Lehmann's bounds on three ³Σ⁺ levels of two electrons on three charges 3/2 (line with spacings R and 5R/4, R = 2 bohr)

Two electrons move in the continuum around fixed point charges: X(1), X(2) and X(3) lie on a line in that order, with spacings R and 5R/4, where R = 2. In atomic units Ĥ = h₁ + h₂ + 1/r₁₂, with h = −∇²/2 − (3/2)/r_X(1) − (3/2)/r_X(2) − (3/2)/r_X(3). Energies omit the Coulomb energy among the centres, (9/4)/2 + (9/4)/2.5 + (9/4)/4.5 = 2.525. The point group is C∞v, of whose rotations about the z axis only multiples of 45° are used to sort the states. In the sector ³Σ⁺ (totally symmetric), the levels are E₀ ≤ E₁ ≤ …, with each multiplet counted once. Enclose the lowest few together.

Energy bounds are rounded outwards (lower ones and ρ down, upper ones up), and certified gaps are rounded up. Heights above E₀ and their percentages come from the printed bounds.

The states of h below −0.65 are counted by the eigenvalues above 1 of its Birman–Schwinger kernel. Expanding that in 1155 Sturmians, with a bound on the rest, shows that eigenvalue number 18 is at most 0.971, so there are only 17: 7×σ + 4×π + δ. Gaussian orbitals |i⟩ approximate those, and 5×σ + 3×π + δ more allow for correlation. Bounds on their residuals prove h ≥ Σ eᵢ|i⟩⟨i| − 0.65(1 − P), where P projects on all 30. These are the main ones used below, with their radius about the centre of charge, their mean inverse distance from each kind of centre (which shows where they sit) and their e:

orbital | √⟨r²⟩ | ⟨1/r_X(1)⟩ | ⟨1/r_X(2)⟩ | ⟨1/r_X(3)⟩ | e
1σ | 1.42 | 0.73 | 1.30 | 0.39 | −2.5461
2σ | 2.29 | 0.82 | 0.53 | 0.89 | −2.1269
3σ | 2.31 | 0.77 | 0.75 | 0.90 | −1.9316
4σ | 3.0 | 0.35 | 0.50 | 0.39 | −1.0839
5σ | 3.1 | 0.45 | 0.49 | 0.44 | −0.9738
6σ | 4.0 | 0.44 | 0.32 | 0.33 | −0.8589
7σ | 4.4 | 0.30 | 0.34 | 0.37 | −0.8117

Without repulsion a configuration has its bare energy, the sum of its e. A state with an electron outside P is only known to lie above −2.5461 − 0.65 = −3.1961, a ceiling on every bound from these orbitals. Bazley's projection restores part of the repulsion: by Cauchy–Schwarz, 1/r₁₂ is at least the operator that is (Q r₁₂ Q)⁻¹ on a set Q of configurations and 0 elsewhere, so that replacement lowers every level.

Alone in Q, a configuration is lifted by 1/⟨r₁₂⟩, which is less than its true ⟨1/r₁₂⟩, while the others stay at their bare energies. The lowest few are:

sector | configuration | bare | ⟨r₁₂⟩ | bare + 1/⟨r₁₂⟩ | ⟨1/r₁₂⟩
³Σ⁺ | 1σ 2σ | −2.5461 − 2.1269 = −4.6730 | 2.882 | −4.33 | 0.402
³Σ⁺ | 1σ 3σ | −2.5461 − 1.9316 = −4.4777 | 2.631 | −4.10 | 0.432
³Σ⁺ | 2σ 3σ | −2.1269 − 1.9316 = −4.0585 | 3.912 | −3.80 | 0.305
³Σ⁺ | 1σ 4σ | −2.5461 − 1.0839 = −3.6300 | 3.105 | −3.31 | 0.374
³Σ⁺ | 1σ 5σ | −2.5461 − 0.9738 = −3.5199 | 3.129 | −3.20 | 0.406
³Σ⁺ | 1σ 6σ | −2.5461 − 0.8589 = −3.4050 | 3.816 | −3.14 | 0.308
³Σ⁺ | 1σ 7σ | −2.5461 − 0.8117 = −3.3578 | 4.407 | −3.13 | 0.279

That projection supplies a ρ ≤ Eₙ. Take the lowest n Ritz functions ψ of K correlated Gaussians, with upper bounds λ and residuals r = (Ĥ − λ)ψ. If their matrix of (Ĥ − x)(Ĥ − ρ) has k negative eigenvalues, then at least k levels lie between x and ρ, so Eₙ₋ₖ > x. That is Lehmann's bound. Even with half its kinetic energy, h is certified to stay above −4. So with T the electrons' kinetic energy and any s > 0, Ĥ + c ≥ (T + s)/2 for c = 8 + s/2. Dividing the product by Ĥ + c gives a weighted bound, in which (ρ + c)μ takes the place of ‖r‖² when x is near λ, for a certified μ ≥ 2⟨r|(T + s)⁻¹|r⟩. For comparison, "one by one" estimates the gap from applying that to single functions from the top down, each taking as its ρ the better of the result for the level above and Bazley's bound on it.

³Σ⁺ has 12·11/2 (σ⊗σ) + 7·6/2 (π⊗π) + 2·1/2 (δ⊗δ) = 88 configurations. With Q made from the lowest orbitals:

orbitals | size of Q | E₀ ≥ | E₁ ≥ | E₂ ≥ | E₃ ≥
2 | 1 | −4.4777 | −4.3261 | −4.0585 | −3.6300
3 | 3 | −4.3195 | −4.0818 | −3.7761 | −3.6300
8 | 7 | −4.3180 | −4.0790 | −3.7742 | −3.5199
12 | 16 | −4.3130 | −4.0722 | −3.7616 | −3.3578
17 | 27 | −4.3127 | −4.0685 | −3.7602 | −3.3034
23 | 47 | −4.3096 | −4.0639 | −3.7546 | −3.2956
30 | 88 | −4.3078 | −4.0531 | −3.7516 | −3.2914

Take n = 3, ρ = −3.292, s = 2 and c = 9. In brackets is each Ritz value's gap to its weighted lower bound, with both rounded outwards:

K | λ₀ | λ₁ | λ₂ | seconds
12 | −4.261 (0.812) | −4.010 (0.670) | −3.677 (0.753) | 0.3
24 | −4.295 (0.112) | −4.030 (0.221) | −3.735 (0.228) | 0.5
48 | −4.3023 (0.0227) | −4.0438 (0.0420) | −3.7437 (0.0781) | 1.4
96 | −4.3039 (0.0031) | −4.0462 (0.0057) | −3.7463 (0.0092) | 4.3
192 | −4.30410 (0.00032) | −4.04650 (0.00065) | −3.74667 (0.00098) | 19
384 | −4.304125 (0.000038) | −4.046538 (0.000072) | −3.74670 (0.00014) | 91

At K = 384, the certified gaps compare with the estimates from the matrix's diagonal alone:

level | ‖r‖²/(ρ − λ) | unweighted gap | μ(ρ + c)/(ρ − λ) | weighted gap | one by one
E₀ | 0.0556/1.012125 ≈ 0.055 | 0.055 | 6.52×10⁻⁶·5.708/1.012125 ≈ 3.7×10⁻⁵ | 0.000038 | 0.00013
E₁ | 0.0688/0.754538 ≈ 0.091 | 0.092 | 9.42×10⁻⁶·5.708/0.754538 ≈ 7.1×10⁻⁵ | 0.000072 | 0.00017
E₂ | 0.0716/0.45470 ≈ 0.16 | 0.16 | 1.02×10⁻⁵·5.708/0.45470 ≈ 0.00013 | 0.00014 | 0.00013

level | leading configurations (uncertified) | best enclosure | height above E₀
E₀ | 1σ 2σ 92% | [−4.304163, −4.304125] | —
E₁ | 1σ 3σ 94% | [−4.046610, −4.046538] | [0.257515, 0.257625] (±0.021%)
E₂ | 2σ 3σ 96% | [−3.74684, −3.74670] | [0.557285, 0.557463] (±0.016%)